A ferromagnet with one antiferromagnetic bond on a square with a triangular roof

For spins ½, Dᵢⱼ = 1/4 − Sᵢ·Sⱼ projects a pair on its singlet. Up to which K is the polarized state, of energy 0, a ground state?
  (a) H = 3D₁₂ + 2D₁₅ + D₂₃ + 2D₂₅ + 2D₃₄ − K·D₁₄
  (b) H = D₁₂ + 3D₁₄ + 3D₂₃ + 4D₂₅ + 3D₃₄ − K·D₁₅
  (c) H = D₁₂ + D₁₄ + 4D₁₅ + D₂₃ + D₃₄ − K·D₂₅
  (d) H = D₁₄ + 2D₁₅ + D₂₃ + 2D₂₅ + D₃₄ − K·D₁₂

Bounds are rounded outwards (lower ones down, upper ones up).

(a) By the octopus inequality of Caputo, Liggett and Richthammer, a star of positive couplings obeys Σᵢ JᵢDₖᵢ ≥ Σ JᵢJⱼDᵢⱼ/ΣJ, summed over the pairs of its ends, just as a star of conductances equals a mesh. Remove sites 3, 5 and 2 in turn:
  D₂₃ + 2D₃₄ ≥ (2/3)D₂₄
  2D₁₅ + 2D₂₅ ≥ D₁₂, making 4D₁₂
  4D₁₂ + (2/3)D₂₄ ≥ (4/7)D₁₄
So H ≥ (4/7 − K)D₁₄, whatever the number of flipped spins.

One flipped spin with amplitudes cᵢ has 2⟨ψ|Dᵢⱼ|ψ⟩ = (cᵢ − cⱼ)². Take the network's voltages, in reverse order: c₁ = 14, c₄ = 0,
  c₂ = (6c₁ + c₄)/7 = 12
  c₅ = (c₁ + c₂)/2 = 13
  c₃ = (c₂ + 2c₄)/3 = 4
Then 2⟨ψ|H|ψ⟩ = 3·2² + 2·1² + 8² + 2·1² + 2·4² − 14²K = 112 − 196K. The threshold is exactly K = 4/7 ≈ 0.5714.

Subtracting the mean of c leaves this unchanged, and makes the squared norm 525 − 43²/5 = 776/5. At K = 1, then, the ground-state energy is at least 4/7 − 1 = −3/7 ≥ −0.4286 and at most (112 − 196)/(2·(776/5)) = −105/388 ≤ −0.2706. Numerically (uncertified) it is −0.284.

(b) Remove sites 3, 4 and 2 in turn:
  3D₂₃ + 3D₃₄ ≥ (3/2)D₂₄
  3D₁₄ + (3/2)D₂₄ ≥ D₁₂, making 2D₁₂
  2D₁₂ + 4D₂₅ ≥ (4/3)D₁₅
So H ≥ (4/3 − K)D₁₅.

The voltages are c₁ = 9, c₅ = 0,
  c₂ = (c₁ + 2c₅)/3 = 3
  c₄ = (2c₁ + c₂)/3 = 7
  c₃ = (c₂ + c₄)/2 = 5
Then 2⟨ψ|H|ψ⟩ = 6² + 3·2² + 3·2² + 4·3² + 3·2² − 9²K = 108 − 81K. The threshold is exactly K = 4/3 ≈ 1.3333.

The squared norm becomes 164 − 24²/5 = 244/5. At K = 2, then, the ground-state energy is at least 4/3 − 2 = −2/3 ≥ −0.6667 and at most (108 − 162)/(2·(244/5)) = −135/244 ≤ −0.5532. Numerically it is −0.568.

(c) Remove sites 3, 4 and 1 in turn:
  D₂₃ + D₃₄ ≥ (1/2)D₂₄
  D₁₄ + (1/2)D₂₄ ≥ (1/3)D₁₂, making (4/3)D₁₂
  (4/3)D₁₂ + 4D₁₅ ≥ D₂₅
So H ≥ (1 − K)D₂₅.

The voltages are c₂ = 4, c₅ = 0,
  c₁ = (c₂ + 3c₅)/4 = 1
  c₄ = (2c₁ + c₂)/3 = 2
  c₃ = (c₂ + c₄)/2 = 3
Then 2⟨ψ|H|ψ⟩ = 3² + 1² + 4·1² + 1² + 1² − 4²K = 16 − 16K. The threshold is exactly K = 1.

The squared norm becomes 30 − 10²/5 = 10. At K = 2, then, the ground-state energy is at least 1 − 2 = −1 and at most (16 − 32)/(2·10) = −4/5 = −0.8. Numerically it is −0.863.

(d) Remove sites 3, 4 and 5 in turn:
  D₂₃ + D₃₄ ≥ (1/2)D₂₄
  D₁₄ + (1/2)D₂₄ ≥ (1/3)D₁₂
  2D₁₅ + 2D₂₅ ≥ D₁₂, making (4/3)D₁₂
So H ≥ (4/3 − K)D₁₂.

The voltages are c₁ = 6, c₂ = 0,
  c₅ = (c₁ + c₂)/2 = 3
  c₄ = (2c₁ + c₂)/3 = 4
  c₃ = (c₂ + c₄)/2 = 2
Then 2⟨ψ|H|ψ⟩ = 2² + 2·3² + 2² + 2·3² + 2² − 6²K = 48 − 36K. The threshold is exactly K = 4/3 ≈ 1.3333.

The squared norm becomes 65 − 15²/5 = 20. At K = 2, then, the ground-state energy is at least 4/3 − 2 = −2/3 ≥ −0.6667 and at most (48 − 72)/(2·20) = −3/5 = −0.6. Numerically it is −0.618.